Two bosons and an impurity in a one-dimensional trap

Two identical bosons A of mass 6 and an atom B of mass 1 move on a continuous line, each in a harmonic trap with ħ = ω = 1. Pairs repel by gδ(x − x′), with g(AA) = 5 and g(AB) = 0.5. E is the third level of even parity of the internal motion, without the centre of mass's ½.

Bounds are rounded outwards (lower ones down, upper ones up). Gaps come from the printed numbers.

In mass-scaled coordinates this is a plane oscillator, where a pair of reduced mass μ makes a δ line of strength γ = g√μ: 5√3 = 8.6603 for AA and 0.5√(6/7) = 0.46291 for AB. Each ordering fills a wedge of angle φ, with cos²φ = 3 × (6/7)/6² = 1/14 (74.50°) for AAB and cos²φ = (6/7) × (6/7)/1² = 36/49 (31.00°) for ABA. Free levels are 1, 3, 3, 5, 5, 5, 7, 7, …, and hard cores on all three pairs give 1 + 360°/74.50° in AAB, so 3 ≤ E ≤ 5.833.

In the free states with (2, 0) and (0, 2) quanta along and across AA, √π V = 8.6603 × [[1, 0], [0, 1/2]] + 2 × 0.46291 × [[171/392, 39/392], [39/392, 339/392]] ≈ [[9.064, 0.092], [0.092, 5.131]], with eigenvalues 5.129 and 9.066, so first order estimates 3 + 9.066/√π = 8.115, beyond even the hard-core value.

Weinstein weakens each line by letting it act on only n Hermite modes. With G their free resolvent, each negative eigenvalue of 1/γ + G(ε) is a level lifted above ε. Take ε = 3.89 and the mode exp(−x²/2), which leaves 3.39 for the motion across. On one line G = Γ(−1.445)/2Γ(−0.945) = −0.0667. Between lines √π G = Σⱼ C(2j, j) 4⁻ʲ cos²ʲφ/(2j + 1 − ε):
AA and AB: −1/2.89 − (1/28)/0.89 + (3/1568)/1.11 + 0.000114/3.11 + 7.12×10⁻⁶/5.11 + …, so the whole series gives G = −0.2169
AB and the other AB: −1/2.89 − (18/49)/0.89 + (486/2401)/1.11 + 0.124/3.11 + 0.0797/5.11 + …, so G = −0.2844.
On AA and the normalized sum of the AB modes (whose coupling to AA gains √2), 1/γ + G = [[0.1155 − 0.0667, −0.3067], [−0.3067, 2.1602 − 0.0667 − 0.2844]], with eigenvalues −0.0031 and 1.86. Of three free levels under 3.89, two can stay, so E ≥ 3.89. At 3.94, [[0.080, −0.300], [−0.300, 1.861]] lifts zero of three, too few.

Rayleigh–Ritz with polynomials in each wedge's polar coordinates gives upper bounds. Gaps are relative to the shift from 3, about 1.21.
n | trial functions | lower | upper | gap | time
1 | hard cores | 3.89 | 5.84 | 161% | 80 ms
2 | 15 | 4.05 | 4.40 | 29% | 90 ms
4 | 45 | 4.194 | 4.207 | 1.1% | 0.096 s
8 | 91 | 4.2036 | 4.2061 | 0.21% | 0.14 s
16 | 191 | 4.20536 | 4.20604 | 0.056% | 0.36 s
32 | 305 | 4.20582 | 4.20604 | 0.018% | 1.1 s
So 4.20582 ≤ E ≤ 4.20604. Eight modes give 3.389 without AA (whose trial ⟨V⟩ is 0.161) and 3.876 without AB (whose trial ⟨V⟩ is 0.321).

The same methods enclose the other low levels of this symmetry.
level | free | bounds (lower at n = 8) | all cores hard
lowest | 1 | [2.28487, 2.28586] | 1 + 180°/74.50° ≈ 3.416 in AAB
second | 3 | [4.03362, 4.03375] | 3 + 180°/74.50° ≈ 5.416 in AAB
fourth | 5 | [5.845740, 5.845759] | 1 + 180°/31.00° ≈ 6.806 in ABA
fifth | 5 | [5.99632, 5.99661] | 5 + 180°/74.50° ≈ 7.416 in AAB
sixth | 5 | [6.1408, 6.1453] | 3 + 360°/74.50° ≈ 7.832 in AAB

Scaling all couplings:
g(AA), g(AB) | lower at n = 16 | upper
0.5, 0.05 | 3.3771849 | 3.3771913
2.5, 0.25 | 3.89555 | 3.89589
10, 1 | 4.56119 | 4.56211
50, 5 | 5.399165 | 5.399204